Two-sided bounds on the ionization energies of FBeCl

FBeCl is linear, in the order F–Be–Cl along z. It has F–Be = 1.39 Å and Be–Cl = 1.81 Å. Ĥ is the Coulomb Hamiltonian of 10 electrons (20 more are frozen) in 9 orbitals: 2π⁴ 9σ² 3π⁴ of Hartree–Fock (RHF) in cc-pVDZ, and the 4 virtual combinations closest to the ANO-RCC-MB space. Its rounded integrals define a finite-basis problem, not the continuum one. Energies are in eV, with totals counted from E(RHF) = −573.744 Eh. The Fock levels are 2π −17.45 (94% on F), 9σ −15.12 (89% on Cl), 3π −13.10 (94% on Cl), 4π 4.88 (89% on Be), 10σ 5.24 (81% on Be) and 11σ 15.31 (73% on Be). Percentages are uncertified weights of orbitals on atoms and, below, of vectors in excitations i → a of the RHF determinant (only the largest are listed).

ψ is the lowest of 1386 ¹A₁ states (in C₂v). Bound the vertical ionization energies I₁ ≤ I₂ ≤ …, counted within each symmetry, to ²B₂ and ²A₁ states of FBeCl⁺ in the same orbitals, with trial spaces of up to n + 1 holes and n particles (1h, 2h1p, …) and sharp floors under higher levels. Bounds are rounded outwards. Widths are taken from the printed bounds; other table entries, intermediate steps and diagnostics use unrounded values.

As exceptions, the intervals for I + ε and comparisons between bounds come from the printed numbers. In the tables, the Ritz value θ₁ is an upper bound, and so is rounded up.

A converged Temple bound fixes ψ's energy at −0.4835. Counted from there, Ritz values θ_j are upper bounds on I_j. Let W be the Gram matrix of their residuals, with W₁₁ = σ₁². Let β_m be level m + 1, rounded down after an untimed diagonalization and proved by a Cholesky factorization, so that I_(m+1) ≥ β_m. If θ_m < β_m, the eigenvalues of the m×m matrix θ_j δ_jk − W_jk/√((β_m − θ_j)(β_m − θ_k)) are lower bounds on I₁ to I_m (Lehmann; Temple for m = 1).

²B₂ has 2212 states, beginning with 96% 3π hole, 91% 2π hole, 91% 2π 3π → 4π and 95% 2π 3π → 4π, and β₁ = 16.08, β₂ = 23.15 and β₃ = 23.29. The bare 3π hole has θ = 13.104 + 0.483, and 42% of its variance is from 2h1p terms; its largest part is 27% 2π² 3π → 4π². At 2h1p, θ₁ = 13.050, θ₂ = 16.544, W₁₁ = 12.65, W₂₂ = 14.34 and |W₁₂| = 0.8258. Temple gives I₁ ≥ 13.050 − 12.65/(16.08 − 13.050) ≈ 8.87. For m = 2 the diagonal is 13.050 − 12.65/10.100 = 11.80 and 16.544 − 14.34/6.606 = 14.37, and the coupling 0.8258/√(10.100×6.606) = 0.101, so I₁ ≥ 11.79 and I₂ ≥ 14.37.
space | size | ms | θ₁ | σ₁ | I₁ ≥ (m = 1) | I₁ ≥ (m = 2) | I₁ ≥ (m = 3) | I₂ without β₁
1h | 2 | 10 | 13.59 | 5.00 | 3.54 | 8.37 | – | [11.03, 17.93]
2h1p | 27 | 14 | 13.05 | 3.56 | 8.87 | 11.79 | – | [14.37, 16.55]
3h2p | 203 | 18 | 12.74 | 1.40 | 12.14 | 12.54 | −108 | [15.90, 16.12]
4h3p | 728 | 75 | 12.7033 | 0.319 | 12.6730 | 12.6934 | 12.6935 | [16.061, 16.089]
5h4p | 1484 | 540 | 12.7020 | 0.0976 | 12.6991 | 12.7010 | 12.7010 | [16.0830, 16.0859]
6h5p | 2009 | 1400 | 12.7019 | 0.0118 | 12.7018 | 12.7018 | 12.7018 | [16.0855, 16.0857]
At 2h1p, m = 2 is 3.3 times as tight as Temple. At 3h2p, m = 3 is 200 times looser than Temple.

²A₁ has 2212 states, beginning with 96% 9σ hole, 90% 2π 3π → 10σ, 91% 2π 3π → 10σ and 93% 2π 3π → 10σ, and β₁ = 23.17, β₂ = 23.19 and β₃ = 23.65. The bare 9σ hole has θ = 15.115 + 0.483, and 39% of its variance is from 2h1p terms; its largest part is 33% 2π² 9σ → 4π². At 2h1p, Temple gives I₁ ≥ 15.163 − 3.410²/(23.17 − 15.163) ≈ 13.71.
space | size | ms | θ₁ | σ₁ | I₁ ≥ (m = 1) | I₁ ≥ (m = 2) | I₁ ≥ (m = 3)
1h | 1 | 5 | 15.60 | 4.51 | 12.90 | – | –
2h1p | 27 | 15 | 15.17 | 3.41 | 13.71 | – | –
3h2p | 201 | 19 | 14.87 | 1.26 | 14.67 | – | 12.77
4h3p | 731 | 80 | 14.8411 | 0.247 | 14.8337 | −84.3458 | 14.8340
5h4p | 1481 | 550 | 14.8403 | 0.0581 | 14.8398 | 14.8398 | 14.8398
At 4h3p, m = 2 is 13000 times looser than Temple.

The best bounds, including those from β, compare with Koopmans' theorem (ε is the Fock level, as rounded) as follows, for the distinct tabulated levels enclosed to within 2 eV:
state | largest part | I | width/I | Koopmans' −ε | I + ε
1 ²B₂ | 96% 3π hole | [12.7018, 12.7019] | 0.00079% | 13.10 | [−0.3982, −0.3981]
1 ²A₁ | 96% 9σ hole | [14.8398, 14.8403] | 0.0034% | 15.12 | [−0.2802, −0.2797]
2 ²B₂ | 91% 2π hole | [16.0855, 16.0857] | 0.0012% | 17.45 | [−1.3645, −1.3643]